The one-dimensional soft-Coulomb model of [He–H–H–H–H]²⁺

Four electrons on a continuous line repel by w(r) = 1/√(r² + 1), in atomic units. Fixed nuclei of charges 2, 1, 1, 1 and 1 at x = −8, −4, 0, 4 and 8 attract each with v(x) = −2/√((x + 8)² + 1) − 1/√((x + 4)² + 1) − 1/√(x² + 1) − 1/√((x − 4)² + 1) − 1/√((x − 8)² + 1). E is the lowest singlet. Nuclear repulsion is not included.

Bounds, including those on v, orbital energies and Onsager's cost, are rounded outwards (lower ones down, upper ones up). Gaps and the percentage recovered come from the printed numbers.

Cutting the line at ±16 with Neumann conditions can only lower E, and v ≥ −0.486 outside. With one, two, three or four electrons out there, their repulsion dropped and the rest bounded as below, the energy is at least −4.749 − 0.486 = −5.235, −3.496 − 2 × 0.486 = −4.468, −2.019 − 3 × 0.486 = −3.477 or −4 × 0.486 = −1.944. So a lower bound for |x| < 16 holds on the whole line, up to −5.235.

At the nuclei, v(−8) = −2 − 1/√17 − 1/√65 − 1/√145 − 1/√257 = −2.512, v(−4) = −2/√17 − 1 − 1/√17 − 1/√65 − 1/√145 = −1.935, v(0) = −2/√65 − 1/√17 − 1 − 1/√17 − 1/√65 = −1.857, v(4) = −2/√145 − 1/√65 − 1/√17 − 1 − 1/√17 = −1.775 and v(8) = −2/√257 − 1/√145 − 1/√65 − 1/√17 − 1 = −1.574. Inside the cuts, orbitals 1 to 6 have energies of at least −2.019, −1.663, −1.565, −1.460, −1.308, −1.256. Dropping w gives E ≥ −2 × 2.019 − 2 × 1.663 = −7.364.

Onsager: w is positive definite, so the four electrons with countercharges 1.3, 0.6, 0.6, 0.6 and 0.4 at −8, −4, 0, 4 and 8 have energy ≥ 0, self-terms included. In place of their repulsion, v becomes −0.7/√((x + 8)² + 1) − 0.4/√((x + 4)² + 1) − 0.4/√(x² + 1) − 0.4/√((x − 4)² + 1) − 0.6/√((x − 8)² + 1), at a cost of ½(4 + 1.3² + 0.6² + 0.6² + 0.6² + 0.4²)w(0) + 1.74w(4) + 1.38w(8) + 1.02w(12) + 0.52w(16) ≤ 4.176. The new levels inside the cuts give E ≥ −2 × 0.696 − 2 × 0.653 − 4.176 = −6.874, recovering 31% of w's effect (about 1.60).

A preliminary trial state gives E ≤ −5.73. Bazley's inequality w ≥ P[P(w + c)⁻¹P]⁻¹P − c holds for any projection P and shift c > 0. If P keeps the orbital products with energy under the cutoff −5.73 + 6c, all others stay at or above −5.73, and a finite matrix gives the bound. Projected singly, the pairs in the orbitals (1,1,2,2), even or odd under exchange, would trade means for harmonic means:
pair | number | ⟨w⟩ | 1/⟨1/(w + 0.05)⟩ − 0.05
(1,1) even | 1 | 0.736 | 0.662
(1,2) odd | 3 | 0.287 − 0.025 ≈ 0.262 | 0.224
(1,2) even | 1 | 0.287 + 0.025 ≈ 0.312 | 0.239
(2,2) even | 1 | 0.533 | 0.394
First order is about −7.364 + 0.736 + 3 × 0.262 + 0.312 + 0.533 ≈ −4.997. The cutoff −5.43 keeps 366 singlets and gives −5.772. The best trial state's main configurations in the first eight orbitals have these uncertified weights.
orbitals | energy | in that matrix's lowest state | in the best trial state
(1,1,2,4) | −2 × 2.019 − 1.663 − 1.460 = −7.161 | 0.2394 | 0.2287
(1,1,2,3) | −2 × 2.019 − 1.663 − 1.565 = −7.266 | 0.1477 | 0.1422
(1,1,3,3) | −2 × 2.019 − 2 × 1.565 = −7.168 | 0.1217 | 0.1206
(1,1,3,4) | −2 × 2.019 − 1.565 − 1.460 = −7.063 | 0.1175 | 0.1159
(1,1,3,6) | −2 × 2.019 − 1.565 − 1.256 = −6.859 | 0.0796 | 0.0769
(1,1,4,4) | −2 × 2.019 − 2 × 1.460 = −6.958 | 0.0699 | 0.0676
(1,1,3,5) | −2 × 2.019 − 1.565 − 1.308 = −6.911 | 0.0478 | 0.0461
all others | – | 0.1764 | 0.2020

Rayleigh–Ritz with walls at ±16 gives upper bounds, and gaps are relative to w's effect, 1.60.
c | cutoff | Neumann states | lower | upper | gap | time
0.05 | −5.43 | 366 | −5.772 | −5.757 | 0.94% | 0.15 s
0.2 | −4.53 | 1417 | −5.7646 | −5.7602 | 0.28% | 1.1 s
At the fixed cutoff −5.43, c = 0.0025 gives −5.773, c = 0.025 gives −5.772, c = 0.05 gives −5.772 and c = 0.055 gives −5.772. Altogether −5.7646 ≤ E ≤ −5.7602.

Moving the five nuclei gives:
spacings | nuclear repulsion | that plus E
3, 3, 3, 3 | 5w(3) + 4w(6) + 3w(9) + 2w(12) = 2.7361 | [−3.7905, −3.7855]
3.5, 3.5, 3.5, 3.5 | 5w(3.5) + 4w(7) + 3w(10.5) + 2w(14) = 2.3662 | [−3.7364, −3.7287]
4, 4, 4, 4 | 5w(4) + 4w(8) + 3w(12) + 2w(16) = 2.08271 | [−3.6819, −3.6774]
4.5, 4.5, 4.5, 4.5 | 5w(4.5) + 4w(9) + 3w(13.5) + 2w(18) = 1.8589 | [−3.647, −3.631]
5.5, 5.5, 5.5, 5.5 | 5w(5.5) + 4w(11) + 3w(16.5) + 2w(22) = 1.5289 | [−3.594, −3.574]
The total rises at each step outwards.